Partition function of an Ising antiferromagnet on the complete graph of 7 sites

Spins σ = ±1 on sites a to g have H = −ΣJσσ′ over 21 bonds.
J = −1: ac, ad, ae, af, ag, bc, bd, be, bf, bg, cg, de, df, dg, fg
J = −2: ab, cd, ce, cf, ef, eg
Bound ln Z at kT = 3.

Bounds are rounded outwards (lower ones down, upper ones up), and the gaps between them come from the printed numbers.

As a trial state, keep only the tree ab, bf, cd, dg, ef, eg. Correlations multiply along it, with t₁ = tanh(1/3) = 0.3215 and t₂ = tanh(2/3) = 0.5828, so the other bonds' J⟨σσ⟩ are: ac via bfegd, −t₁²t₂⁴; ad via bfeg, t₁²t₂³; ae via bf, t₁t₂²; af via b, −t₁t₂; ag via bfe, −t₁t₂³; bc via fegd, t₁²t₂³; bd via feg, −t₁²t₂²; be via f, −t₁t₂; bg via fe, t₁t₂²; ce via dg, 2t₁t₂²; cf via dge, −2t₁t₂³; cg via d, −t₁t₂; de via g, −t₁t₂; df via ge, t₁t₂²; fg via e, −t₂². Gibbs–Bogoliubov adds (−4t₁t₂ − t₂² + 5t₁t₂² − t₁²t₂² − 3t₁t₂³ + 2t₁²t₂³ − t₁²t₂⁴)/T to 7 ln 2 + 4 ln cosh(2/3) + 2 ln cosh(1/3), so ln Z ≥ 5.544. Retuning the tree's correlations gives 5.607, with bf moving most, to −0.11.

If a random tree contains each bond with probability ρ, then H is the mean of tree models with couplings J/ρ, and convexity bounds ln Z from above. With the four trees
ad, bd, bg, ce, eg, fg
ae, be, cd, de, dg, ef
ac, ag, bc, bf, df, ef
ab, af, cd, ce, cf, cg
equally likely, ln Z ≤ 7 ln 2 + (3/4) ln cosh(8/3) + (21/4) ln cosh(4/3) ≤ 10.050. Weighting all spanning trees by Π|J| makes ρ = |J| times the effective resistance: it runs from about 0.23 on cg to 4/9 on ab. The unrounded values give 9.998.

Any n sites can hold Σρ ≤ n − 1, and within that limit the best ρ evens out |J|/ρ. The densest part is the whole graph, with Σ|J| = 27 for six tree bonds. So ln Z ≤ 7 ln 2 + 6 ln cosh(3/2) ≤ 9.985, whatever the signs.

Splitting Z by the relative signs of some spins merges them into one, which feels the sum of their fields. Each line bounds one branch's ln Z with its own best ρ, after any constant ΣJσσ′/T among the merged spins.
c = e: field −2a − 2b − 3d − 4f − 3g; −2/3 + 6 ln 2 + 5 ln cosh(5/3) ≤ 8.5351
c = −e: field −d + g; 2/3 + 6 ln 2 + 4 ln cosh(11/12) + ln cosh(2/3) ≤ 6.5204
c = e = f: field −3a − 3b − 4d − 4g; −2 + 5 ln 2 + 4 ln cosh(7/4) ≤ 5.813
c = e = −f: field −a − b − 2d − 2g; 2/3 + 5 ln 2 + 4 ln cosh(13/12) ≤ 6.127
c = −e = f: field −a − b − 2d; 2/3 + 5 ln 2 + 4 ln cosh(11/12) ≤ 5.620
c = −e = −f: field a + b + 2g; 2/3 + 5 ln 2 + 4 ln cosh(11/12) ≤ 5.620
c = e = f = d: field −4a − 4b − 5g; −10/3 + 4 ln 2 + 3 ln cosh(17/9) ≤ 3.0944
c = e = f = −d: field −2a − 2b − 3g; −2/3 + 4 ln 2 + 3 ln cosh(11/9) ≤ 3.9428
c = e = −f = d: field −2a − 2b − 3g; 4 ln 2 + 3 ln cosh(11/9) ≤ 4.6095
c = e = −f = −d: field −g; 4/3 + 4 ln 2 + 2 ln cosh(2/3) + ln cosh(1/3) ≤ 4.5755
c = −e = f = d: field −2a − 2b − g; 4 ln 2 + 3 ln cosh(1) ≤ 4.0740
c = −e = f = −d: field g; 4/3 + 4 ln 2 + 2 ln cosh(2/3) + ln cosh(1/3) ≤ 4.5755
c = −e = −f = d: field g; 2/3 + 4 ln 2 + 2 ln cosh(2/3) + ln cosh(1/3) ≤ 3.9088
c = −e = −f = −d: field 2a + 2b + 3g; 2/3 + 4 ln 2 + 3 ln cosh(11/9) ≤ 5.2762
The table sums Z over the branches, giving each its own retuned tree for the lower bound. The spins are picked greedily for the upper bound, in an untimed search. Gaps are relative to ln Z − 7 ln 2, which by enumeration is 1.015.
spins merged | ln Z ≥ | ln Z ≤ | gap | time
ce | 5.731 | 8.661 | 289% | 0.08 s
cef | 5.784 | 7.204 | 140% | 0.1 s
cefd | 5.804 | 6.511 | 70% | 0.1 s

Of 35 rings of 3 bonds, all are frustrated; of 105 rings of 4 bonds, none is frustrated. Enumeration gives the levels −7 (×12), −5 (×22), −3 (×24), −1 (×22), … and ln Z = 5.867. Bethe's choice ρ = 1 gives 6.915, which the bounds already show to be too high. At other temperatures, without branching, ln Z is bounded as follows.
T | tree ≥ | exact | reweighted ≤
12 | 4.91 | 4.96 | 5.27
6 | 5.08 | 5.19 | 6.41
3/2 | 7.32 | 7.66 | 18.71
3/4 | 11.56 | 11.95 | 36.70